Quantum bond vibrations in an acyclic C₁₃H₁₅ skeleton

In a Su–Schrieffer–Heeger model without Coulomb terms, 13 π electrons in all, each of spin ½, move on 13 carbon atoms, bonded along 1–2–3–4–5–6–7–8, 4–12–13, 5–9–10, 9–11. The one-electron matrix h has −t on each of the 12 bonds, and each t is the coordinate of its own untruncated oscillator, with the potential (t − 1)²/κ and the quantum ω. In units of an unstrained bond's hopping, κ = 0.4 and ω = 0.1. Enclose the ground energy E, counted from the free oscillators' zero-point energy.

Bounds are rounded outwards (lower ones down, upper ones up), and both terms of a bond's energy are rounded so as to lower it. The tables' gaps come from the printed numbers.

At t = 1, det(x + h) = x(x² − 2)(x¹⁰ − 10x⁸ + 32x⁶ − 38x⁴ + 14x² − 1). The occupied Hückel levels are −2.244, −1.677, −1.414, −1.257, −0.693, −0.305, 0, the last singly, which give −15.180. A Lewis structure that doubles 1–2, 3–4, 5–6, 7–8, 9–11, 12–13, at t = 1.4, gives E ≤ −6·2.4 = −14.4.

At any geometry the electrons' energy is at least −tr|X|, with X = h − μ, and tr|X| ≤ tr(A + XA⁻¹X)/2 for every matrix A > 0. That is quadratic in the t's, so H lies above a set of softened harmonic oscillators. For μ = 0 and a diagonal A, each atom adds −A/2. A bond gains −ct², with c the mean of 1/A on its two atoms, and its ground energy is −c/(1 − κc) + (ω/2)(√(1 − κc) − 1).
A = 1.8, as in McClelland's bound, gives E ≥ −13·0.9 − 12(0.7143 + 0.006) = −20.3436. Better, take A = 1.3 on the five atoms with one bond, 1.8 on the five atoms with two bonds and 2.2 on the three atoms with three bonds:
three bonds of type 1–2: c = 155/234, 1 − κc = 86/117, energy −0.9012 − 0.0072
two bonds of type 1–3: c = 175/286, 1 − κc = 108/143, energy −0.8102 − 0.0066
two bonds of type 2–2: c = 5/9, 1 − κc = 7/9, energy −0.7143 − 0.006
three bonds of type 2–3: c = 50/99, 1 − κc = 79/99, energy −0.633 − 0.0054
two bonds of type 3–3: c = 5/11, 1 − κc = 9/11, energy −0.5556 − 0.0048
So E ≥ −(5·1.3 + 5·1.8 + 3·2.2)/2 − 3·0.9084 − 2·0.8168 − 2·0.7203 − 3·0.6384 − 2·0.5604 = −19.8854.

From above, relaxing the bonds to t = 1 + κp, with p the bond order, moves the levels to −2.73, −2.11, −1.79, −1.62, −0.97, −0.47, 0, at an elastic cost of 2.117. From the unrounded levels, that determinant gives E ≤ −17.269, and mixing in states with one phonon and one electron–hole pair gives E ≤ −17.293 (20 ms). The tables give upper minus lower bound relative to the upper bound's gain over Hückel, here 2.113. The choice A = |X|, with μ at the Fermi level, makes the inequality exact at one geometry, but here μ lies on the half-filled level, so |X| is singular. The first two rows are worked above, and the last bound is a separate certificate with a full matrix A.
A | E ≥ | gap
a number | −20.3436 | 144%
by number of bonds | −19.8854 | 123%
optimized (10 ms) | −17.527 | 11%

The optimized A leaves frequencies of 0.19, 0.72, 0.73, 0.76, 0.78, 0.80, 0.83, 0.86, 0.88, 0.88, 0.89, 0.90 times ω. Against the determinant it loses 0.258, 46% of that in the potential's minimum and 54% in zero-point energy, while the phonon admixture gains 0.024. Uncertified:
bonds | relaxed t | mean t in the lower bound
1–2 | 1.35 | 1.35
2–3 | 1.18 | 1.19
3–4 | 1.30 | 1.29
4–5, 4–12 | 1.16 | 1.16
5–6 | 1.31 | 1.30
5–9 | 1.13 | 1.13
6–7 | 1.18 | 1.18
7–8 | 1.36 | 1.35
9–10, 9–11 | 1.27 | 1.26
12–13 | 1.37 | 1.36

one change | range of relaxed t | E ≥, optimized A | E ≤ | gap
ω = 0.03 | as above | −17.426 | −17.276 | 7.2%
ω = 0.3 | as above | −17.791 | −17.334 | 21%
ω = 0.5 | as above | −18.032 | −17.370 | 30%
ω = 1 | as above | −18.583 | −17.440 | 51%
κ = 0.1 | 1.04 to 1.09 | −15.787 | −15.704 | 16%
κ = 0.2 | 1.07 to 1.18 | −16.367 | −16.231 | 13%
κ = 0.3 | 1.10 to 1.27 | −16.947 | −16.760 | 12%
κ = 1.2 | 1.33 to 2.14 | −22.248 | −21.649 | 9.3%
κ = 1.5 | 1.38 to 2.43 | −24.055 | −23.322 | 9.0%